Three charged spinless bosons on a sphere

Three charged spinless bosons move on a continuous sphere of radius R = 3 bohr. In units of R and ħ²/mR², and with angular momenta l, H = Σ½lᵢ² + ΣV over three pairs, with V = 3/r along the chord r. E is the lowest level of symmetry Sᵉ.

Bounds are rounded outwards (lower ones down, upper ones up); a tiny safety margin can shift even round values. Gaps come from the printed numbers.

Shells l = 0, 1, 2, 3, … have energies 0, 1, 3, 6, … This symmetry first occurs in the configuration s³, and has 1, 1, 1, 1, 1, 1, 1, … multiplets at kinetic energies 0, 2, 5, 6, 9, 10, 12, … So r ≤ 2 gives E ≥ 0 + 3 × 1.5 = 4.5.

In Legendre polynomials 1/r = ΣPₖ and r = 4/3 − (4/5)P₁ − (4/21)P₂ − … By exchange symmetry and angular momentum J, that state and the first of some other symmetries have these numbers of pairs.
pair | J | ⟨1/r⟩ = ⟨P₀⟩ + ⟨P₁⟩ + … | ⟨r⟩ | Sᵉ | P° | Dᵉ | F°
s², symmetric | 0 | 1 | 4/3 | 3 | 1 | 0 | 0
sp, symmetric | 1 | 1 + 1/3 = 4/3 | 16/15 | 0 | 2 | 2 | 0
p², symmetric | 2 | 1 + 0 + 1/25 = 26/25 | 232/175 | 0 | 0 | 1 | 3
For Sᵉ, first order is 0 + 3 × (3.0000), so E ≤ 9.001. Bazley's V ≥ Π(ΠV⁻¹Π)⁻¹Π, with Π projecting on this configuration, puts 1/⟨r⟩ for ⟨1/r⟩, giving 0 + 3 × (2.2500) ≈ 6.750, but the untouched levels start at 2, so only that much is proved.

Projecting V + c on all products under a kinetic cut leaves the others above cut − 3c. For example 1/(V + 12.6) ≈ 0.0655 − 0.00935P₁ − 0.00696P₂ − 0.00544P₃ − … Against Rayleigh–Ritz there, relative to the Coulomb shift 7.02:
cut | multiplets | c | lower | upper | gap | time
5 | 2 | 0 | 5.000 | 7.631 | 37% | 8 ms
12 | 6 | 1.6 | 6.981 | 7.043 | 0.88% | 20 ms
24 | 13 | 5.6 | 6.997 | 7.024 | 0.38% | 70 ms
45 | 27 | 12.6 | 7.004 | 7.018 | 0.20% | 0.60 s
At the last cut c = 0 would give 6.998. Altogether 7.004 ≤ E ≤ 7.018. In the trial state's main configurations, the projected (and trial) state has weight 0.745 (0.739) in s³, 0.202 (0.204) in sp², 0.041 (0.043) in p²d and 0.011 (0.012) in sd², and its pairs average P₁ ≈ −0.262 (−0.264), P₂ ≈ −0.042 (−0.044) and P₃ ≈ 0.007 (0.007).

The same method encloses those other symmetries' lowest levels.
symmetry | first in | first order | lowest level | against E
P° | s²p | 1 + 3 × (1.0000 + 2.6667) ≈ 12.000 | [9.104, 9.136] | 2.086 to 2.132 above
Dᵉ | sp² | 2 + 3 × (2.6667 + 1.0400) ≈ 13.120 | [9.501, 9.521] | 2.483 to 2.517 above
F° | p³ | 3 + 3 × (3.1200) ≈ 12.360 | [9.930, 9.945] | 2.912 to 2.941 above